Quantum Max Cut on a bipartite graph with 10 vertices and 16 edges, with weights

On 10 qubits, hᵢⱼ = (1 − SWAPᵢⱼ)/2 projects on a singlet. Bound the top eigenvalue λ of Σ w hᵢⱼ over the 16 edges:
w = 3 on 1–8, 6–7, 9–10
w = 2 on 1–2, 1–4, 2–9, 3–4, 3–10, 5–6, 5–8, 7–8, 7–10, 8–9
w = 1 on 2–3, 4–5, 6–9

Bounds are rounded outwards (lower ones down, upper ones up). Percentages come from the printed bounds, and the share of λ that the matching achieves is rounded down.

Any state's score bounds λ from below. A maximum cut, {1,3,5,7,9} | {2,4,6,8,10}, takes every edge, and scores 32/2 as a product state. Singlets on the matching 1–2, 3–4, 5–8, 6–7, 9–10 leave 1/4 on the other edges, and score 12 + 20/4 = 17.

From above, a star of d edges has Σh ≤ (d+1)/2, so the positive parts of 2⟨h⟩ − 1 form a fractional matching. Its dual, yᵢ + yⱼ ≥ w with y = 2 on {4,6,8,10} and 1 on {1,2,7,9} (0 elsewhere), gives λ ≤ (32 + 12)/2 = 22.

Squares of Hermitian operators are nonnegative, and expand by h² = h and {hᵢⱼ, hᵢₖ} = (hᵢⱼ + hᵢₖ − hⱼₖ)/2.
  (2 − (h₁,₂ + h₁,₄ + h₁,₈))² = 4 − 2(h₁,₂ + h₁,₄ + h₁,₈) − 0.5(h₂,₄ + h₂,₈ + h₄,₈), weight 92
  (9 − 5h₁,₂ − 4(h₁,₄ + h₁,₈))² = 81 − 45h₁,₂ − 38(h₁,₄ + h₁,₈) − 10(h₂,₄ + h₂,₈) − 8h₄,₈, weight 7
  (10 − 3h₂,₃ − 6h₃,₄ − 5h₃,₁₀)² = 100 − 34.5h₂,₃ − 60h₃,₄ − 52.5h₃,₁₀ − 9h₂,₄ − 7.5h₂,₁₀ − 15h₄,₁₀, weight 7
  (3 − (h₁,₄ + h₄,₅) − 2h₃,₄)² = 9 − 3.5(h₁,₄ + h₄,₅) − 6h₃,₄ − (h₁,₃ + h₃,₅) − 0.5h₁,₅, weight 13
  (2 − (h₄,₅ + h₅,₆ + h₅,₈))² = 4 − 2(h₄,₅ + h₅,₆ + h₅,₈) − 0.5(h₄,₆ + h₄,₈ + h₆,₈), weight 100
  (5 − 3(h₅,₆ + h₆,₇) − h₆,₉)² = 25 − 15(h₅,₆ + h₆,₇) − 6h₆,₉ − 4.5h₅,₇ − 1.5(h₅,₉ + h₇,₉), weight 20
  (6 − 4h₆,₇ − 2h₇,₈ − 3h₇,₁₀)² = 36 − 22h₆,₇ − 13h₇,₈ − 18h₇,₁₀ − 4h₆,₈ − 6h₆,₁₀ − 3h₈,₁₀, weight 20
  (8 − 4(h₁,₈ + h₅,₈) − 3h₇,₈ − 2h₈,₉)² = 64 − 30(h₁,₈ + h₅,₈) − 24h₇,₈ − 17h₈,₉ − 8h₁,₅ − 6(h₁,₇ + h₅,₇) − 4(h₁,₉ + h₅,₉) − 3h₇,₉, weight 10
  (10 − 5h₂,₉ − h₆,₉ − 3h₈,₉ − 6h₉,₁₀)² = 100 − 50h₂,₉ − 12h₆,₉ − 33h₈,₉ − 57h₉,₁₀ − 2.5h₂,₆ − 7.5h₂,₈ − 15h₂,₁₀ − 1.5h₆,₈ − 3h₆,₁₀ − 9h₈,₁₀, weight 10
  (5 − 2(h₃,₁₀ + h₇,₁₀) − 3h₉,₁₀)² = 25 − 11(h₃,₁₀ + h₇,₁₀) − 15h₉,₁₀ − 2h₃,₇ − 3(h₃,₉ + h₇,₉), weight 12
The weighted sum is ≥ 0, with constant 92×4 + 7×81 + 7×100 + 13×9 + 100×4 + 20×25 + 20×36 + 10×64 + 10×100 + 12×25 = 5312. Dropping non-edges, each coefficient of −h should reach 250w:
  1–2: 92×2 + 7×45 = 499, short by 1
  1–4: 92×2 + 7×38 + 13×3.5 = 495.5, short by 4.5
  1–8: 92×2 + 7×38 + 10×30 = 750
  2–3: 7×34.5 = 241.5, short by 8.5
  2–9: 10×50 = 500
  3–4: 7×60 + 13×6 = 498, short by 2
  3–10: 7×52.5 + 12×11 = 499.5, short by 0.5
  4–5: 13×3.5 + 100×2 = 245.5, short by 4.5
  5–6: 100×2 + 20×15 = 500
  5–8: 100×2 + 10×30 = 500
  6–7: 20×15 + 20×22 = 740, short by 10
  6–9: 20×6 + 10×12 = 240, short by 10
  7–8: 20×13 + 10×24 = 500
  7–10: 20×18 + 12×11 = 492, short by 8
  8–9: 10×17 + 10×33 = 500
  9–10: 10×57 + 12×15 = 750
Since h ≤ 1, λ ≤ (5312 + 49)/250 = 21.444.

Diagonalization certifies 20.57804 ≤ λ ≤ 20.57805. Measured from the lower end, the stars are 6.9% off and these squares 4.2%. At level k of a hierarchy, a semidefinite program finds the best sum of squares of degree-k polynomials in Paulis or swaps:
  Pauli level 1 (45 moments): λ ≤ 32.0001, 56% off
  swap level 1 (675 moments, 0.2 s): λ ≤ 20.7309, 0.74% off
  Pauli level 2 (675 moments, 0.6 s): λ ≤ 20.6261, 0.23% off
  swap level 1 plus products of two edges (2898 moments, 16 s): λ ≤ 20.57805, <0.001% off

Uncertified ⟨h⟩ at swap level 1 (in brackets, the top eigenstate): 0.68 (0.67) on 1–2, 0.63 (0.63) on 1–4, 0.64 (0.64) on 1–8, 0.60 (0.60) on 2–3, 0.66 (0.64) on 2–9, 0.72 (0.73) on 3–4, 0.62 (0.61) on 3–10, 0.59 (0.56) on 4–5, 0.66 (0.67) on 5–6, 0.67 (0.66) on 5–8, 0.77 (0.77) on 6–7, 0.48 (0.48) on 6–9, 0.56 (0.57) on 7–8, 0.59 (0.57) on 7–10, 0.54 (0.54) on 8–9, 0.71 (0.72) on 9–10.

Total spin 5 scores 0. For each lower total spin S, the top eigenvalue, and its bound from swap level 1 with ⟨hS²⟩ = S(S+1)⟨h⟩ imposed:
  S = 4, irrep [9,1], dimension 10 − 1 = 9: 7.054; bound 7.054
  S = 3, irrep [8,2], dimension 45 − 10 = 35: 12.481; bound 12.744
  S = 2, irrep [7,3], dimension 120 − 45 = 75: 16.568; bound 16.966
  S = 1, irrep [6,4], dimension 210 − 120 = 90: 19.260; bound 19.561
  S = 0, irrep [5,5], dimension 252 − 210 = 42: 20.578; bound 20.723
Only S = 0 has a bound reaching λ.

By the printed squares alone, the matching achieves 17/21.444 ≥ 79.2% of λ.